Bounds from concavity in the t–J model on a chain with triangles, four-rings and four sites per cell at n = 3/8

Spin-½ electrons move on an infinite one-dimensional lattice with sites A, B, C and D in each cell, and the operators c are projected so that no site is doubly occupied. Each cell's bonds, with the far end's cell offset in brackets, are of five types:
  α: A–C, C–D
  β: A–D
  γ: B–C
  δ: C–C(1)
  ζ: D–A(1)
Coordination numbers are 3 for A and D, 1 for B, and 5 for C.

  H = Σ_bonds [−t T_ij + J(S_i·S_j − (1/4) n_i n_j)],

with T_ij = Σ_σ (c†_iσ c_jσ + h.c.), n_i = n_i↑ + n_i↓ and S_i the spin at i. Here t = 1 and J = 2. There are n = 3/8 electrons per site, or 3/2 per cell, and e is the ground-state energy per site. What do energy bounds at other values of J prove about w = ⟨∂H/∂J⟩ per site, in any ground state at J = 2?

Bounds on e and w are rounded outwards (lower ones down, upper ones up). Gaps come from the printed numbers.

Here w = 0.5⟨S_i·S_j on α bonds⟩ − 0.125⟨n_i n_j on α bonds⟩ + 0.25⟨S_i·S_j on β bonds⟩ − 0.0625⟨n_i n_j on β bonds⟩ + 0.25⟨S_i·S_j on γ bonds⟩ − 0.0625⟨n_i n_j on γ bonds⟩ + 0.25⟨S_i·S_j on δ bonds⟩ − 0.0625⟨n_i n_j on δ bonds⟩ + 0.25⟨S_i·S_j on ζ bonds⟩ − 0.0625⟨n_i n_j on ζ bonds⟩, averaged over equivalent terms. The ground state at J = 2 is a trial state at any other J, so e(J) ≤ e(2) + (J − 2)w. A lower bound at a larger J therefore limits w from below, and one at a smaller J from above.

Lower bounds come from Anderson's argument. In a symmetry-averaged state equivalent terms have equal means, so one cell of H − μ Σ n_i has the same mean as any cluster operator h with the same total coefficient for each type of term. That mean is at least the lowest level of h over all particle numbers, or the sum of these if several clusters share h. The equivalent sites are A ~ D. The coefficients are optimized on the sites A0 C0 D0 A1 C1 (I) and A0 B0 C0 D0 A1 (II), and then on A0 C0 D0 A1 B1 C1 D1 A2 C2 D2, there with T_ij and S_i·S_j allowed on further pairs, in 6 s a point. Sites are named by position, so B1 is site B of cell 1. Upper bounds are from matrix-product states of bond dimension up to 56. The gap between the two is given relative to the energy that the upper bound gains over uncorrelated sites, filled at random.

At J = 2, with sites numbered from 1 as listed, the coefficients on five sites, at μ = −1.71, round to
  h on I = −0.26 T_12 − 0.52 T_23 − 0.39 T_45 − 0.88 T_13 − T_25 − 0.88 T_34 + 1.7 S_1·S_2 + 2.62 S_2·S_3 + 0.37 S_4·S_5 + 1.87 S_1·S_3 + 2 S_2·S_5 + 2 S_3·S_4 + 0.12 n_1 n_2 + 0.14 n_2 n_3 + 0.58 n_4 n_5 − 0.75 n_1 n_3 − 0.5 n_2 n_5 − 0.23 n_3 n_4 + 0.52 n_1 + 1.72 n_3 − 0.04 n_4 + 0.94 n_2 − 0.13 n_5.
  h on II = −0.4 T_13 − 0.43 T_34 − 0.12 T_14 − T_23 − 0.12 T_45 − 0.36 S_1·S_3 − 0.33 S_3·S_4 + 0.13 S_1·S_4 + 2 S_2·S_3 − 0.91 n_1 n_3 − 0.93 n_3 n_4 + 0.25 n_1 n_4 − 0.5 n_2 n_3 − 0.27 n_4 n_5 + 0.47 n_1 + 0.62 n_4 + 0.13 n_5 + 1.71 n_2 + 0.9 n_3.
With 0, 1, 2, … electrons the lowest levels are about 0.00, −1.09, −2.048, −2.051, −2.048, −1.43 on I; 0.00, −0.198, −0.204, −0.204, −0.212, −0.13 on II. The proved minima give e ≥ [−2.0507 − 0.2119 − 1.71 × 1.5]/4 ≥ −1.207. A separate certificate, not shown, has less rounded coefficients, and its own minima over all particle numbers give −1.205.

At J = 4, the coefficients on five sites, at μ = −3.96, round to
  h on I = −0.32 T_12 − 0.75 T_23 − 0.63 T_45 − 0.91 T_13 − T_25 − 0.86 T_34 + 3.19 S_1·S_2 + 5.12 S_2·S_3 − 0.29 S_4·S_5 + 3.72 S_1·S_3 + 4 S_2·S_5 + 3.79 S_3·S_4 − 0.83 n_1 n_2 − 0.87 n_2 n_3 − 0.02 n_4 n_5 − 1.04 n_1 n_3 − n_2 n_5 − 0.7 n_3 n_4 + 1.82 n_1 + 4.35 n_3 + 1.03 n_4 + 3.18 n_2 + 0.81 n_5.
  h on II = −0.12 T_13 − 0.18 T_34 − 0.09 T_14 − T_23 − 0.14 T_45 − 0.1 S_1·S_3 + 0.08 S_3·S_4 + 0.28 S_1·S_4 + 4 S_2·S_3 + 0.21 S_4·S_5 − 0.16 n_1 n_3 − 0.12 n_3 n_4 + 0.04 n_1 n_4 − n_2 n_3 − 0.3 n_4 n_5 + 0.14 n_1 + 0.41 n_4 + 0.17 n_5 + 3.96 n_2 − 0.03 n_3.
The levels are about 0.00, −0.06, −0.501, −0.505, −0.495, −0.467 on I; 0.00, −0.349, −0.355, −0.356, −0.352, −0.14 on II. The proved minima give e ≥ [−0.5052 − 0.3556 − 3.96 × 1.5]/4 ≥ −1.701. A separate certificate with less rounded coefficients gives −1.699.

The table's other lower bounds, including all those on 10 sites, come from separate certificates that are not shown. Unless stated otherwise, what follows uses the better lower bound in each row.
J | lower bound, 5 sites | lower bound, 10 sites | upper bound | uncorrelated sites | gap
0 | −0.943 | −0.782 | – | – | –
0.5 | −0.994 | −0.841 | – | – | –
1 | −1.053 | −0.908 | −0.869 | −0.053 | 4.8%
1.5 | −1.121 | −0.983 | – | – | –
2 | −1.205 | −1.067 | −1.031 | −0.105 | 3.9%
3 | −1.425 | −1.259 | – | – | –
4 | −1.699 | −1.496 | −1.434 | −0.211 | 5.1%
6 | −2.375 | −2.131 | – | – | –
8 | −3.111 | −2.835 | – | – | –

The chords from J = 2 are:
  to 0: w ≤ (−1.031 + 0.782)/2 ≤ −0.124
  to 0.5: w ≤ (−1.031 + 0.841)/1.5 ≤ −0.126
  to 1: w ≤ (−1.031 + 0.908) ≤ −0.123
  to 1.5: w ≤ (−1.031 + 0.983)/0.5 ≤ −0.096
  to 3: w ≥ (−1.259 + 1.031) ≥ −0.228
  to 4: w ≥ (−1.496 + 1.031)/2 ≥ −0.233
  to 6: w ≥ (−2.131 + 1.031)/4 ≥ −0.275
  to 8: w ≥ (−2.835 + 1.031)/6 ≥ −0.301
So −0.228 ≤ w ≤ −0.126, from J = 3 and 0.5. The trial state has −0.178 (uncertified). With five sites the range is −0.334 to −0.044. The short chord to 1.5 is not the best, and over so small a step the gap 0.036 amounts to 0.072 in w.

At J = 1 the best chords go to 3 and 0: w ≥ (−1.259 + 0.869)/2 ≥ −0.195 and w ≤ (−0.869 + 0.782) ≤ −0.087, against −0.145 in the trial state.
At J = 4 the best chords go to 6 and 2: w ≥ (−2.131 + 1.434)/2 ≥ −0.349 and w ≤ (−1.434 + 1.067)/2 ≤ −0.183, against −0.227 in the trial state.
These two ranges overlap, so they do not prove that w changes at all. Concavity also fills in the table: e(2.5) is at least the average of −1.067 and −1.259, so at least −1.163, and at most −1.031 + 0.5 × (−0.126) ≤ −1.094.